Frustrating spins 1/2 on a polyhedron of 8 triangles and 2 quadrilaterals

All 8 sites have spin s = 1/2. H = Σ J Sᵢ·Sⱼ over 16 bonds:
J = 1 on 1–8, 2–5, 2–8, 3–5, 3–8, 4–5, 5–6, 5–7, 6–8, 7–8
J = x on 1–2, 1–6, 2–3, 3–4, 4–7, 6–7
As x rises from 0, bound the first point x* at which the ground state's total spin changes.

Bounds are rounded outwards (lower ones down, upper ones up), and the intercepts and slopes of the states' lines are rounded up. Percentages come from the printed bounds.

Write H = A + xB. For x ≤ 0, Lieb–Mattis applies to the sublattices {1,2,3,4,6,7} and {5,8}, of spins 6×1/2 = 3 and 2×1/2 = 1, so S = 2. Let E be the lowest energy with S = 2, and F that of the other 4 sectors. Certified diagonalization (<0.1 s) gives, at x = 0:
S | multiplets | energy ≥ | slope ⟨B⟩ ≤
0 | 14 | −2.501 | −0.999
1 | 28 | −3.082 | 0.462
2 | 20 | −3.477 | 1.451
3 | 7 | −0.915 | 1.458
4 | 1 | 2.499 | 1.501

Split B into solvable pieces, with S(…) summing spins:
  0.5 S₁·S(2,6) ≥ −0.5×(1/2)×(1 + 1) = −0.5; likewise S₄·S(3,7)
  0.5 S₂·S(1,3) ≥ −0.5×(1/2)×(1 + 1) = −0.5; likewise S₃·S(2,4), S₆·S(1,7) and S₇·S(4,6)
Pairs in several pieces get their full J: 2×0.5 = 1 on 1–2, 2–3 (and pairs equivalent by symmetry). So B ≥ −2×0.5 − 4×0.5 = −3. By Weyl, F ≥ −3.082 − 3x while E's state at x = 0 gives E ≤ −3.476 + 1.451x, so x* ≥ 0.394/4.451 ≥ 0.0885.

E and F are concave, so they lie above their chords and below their states' lines ⟨A⟩ + x⟨B⟩. The spin holds while one of E's lines is under F's chords, and has changed once one of F's lines is under E's chords. A coarse scan first finds the spin changed at x = 0.5, so start there.
x = 0.5: E ≥ −2.76 with line −3.464 + 1.411x, and F ≥ −3.274 (S = 0) with line −2.36 − 1.824x.
  −3.476 + 1.451x minus F's chord is −0.394 at 0 and 0.5235 at 0.5, so x* ≥ 0.5×0.394/0.9175 ≥ 0.21.
  −2.36 − 1.824x minus E's chord is 1.117 at 0 and −0.512 at 0.5, so x* ≤ 0.5×1.117/1.629 ≤ 0.35.
x = 0.3: E ≥ −3.044 with line −3.473 + 1.432x, and F ≥ −3.026 (S = 1) with line −2.998 − 0.09x.
  [0, 0.3] is safe: at worst, at 0.3, −3.043 < −3.026.
  −3.473 + 1.432x minus F's chord is −0.0174 at 0.3 and 0.517 at 0.5, so x* ≥ 0.3 + 0.2×0.0174/0.5344 ≥ 0.3065.
  −2.998 − 0.09x minus E's chord is 0.019 at 0.3 and −0.283 at 0.5, so x* ≤ 0.3 + 0.2×0.019/0.302 ≤ 0.3126.
x = 0.315: E ≥ −3.0222 with line −3.4727 + 1.4305x, and F ≥ −3.0272 (S = 1) with line −2.9911 − 0.1144x.
  −3.4727 + 1.4305x minus F's chord is −0.01755 at 0.3 and 0.0051075 at 0.315, so x* ≥ 0.3 + 0.015×0.01755/0.0226575 ≥ 0.3116.
  −2.9911 − 0.1144x minus E's chord is 0.01858 at 0.3 and −0.004936 at 0.315, so x* ≤ 0.3 + 0.015×0.01858/0.023516 ≤ 0.3119.

So 0.3116 ≤ x* ≤ 0.3119. The width is 0.096% of the lower end, and Weyl's bound reached 28% of that end. To first order in x, S = 0 would cross at (−2.501 + 3.477)/(1.451 + 0.999) ≈ 0.398. Classical spins start to cant near 0.310. Further diagonalization finds a ground state with S = 1 at x = 0.313; S = 0 at x = 0.5, 1, 1.5, 2, 3, 5 and 10.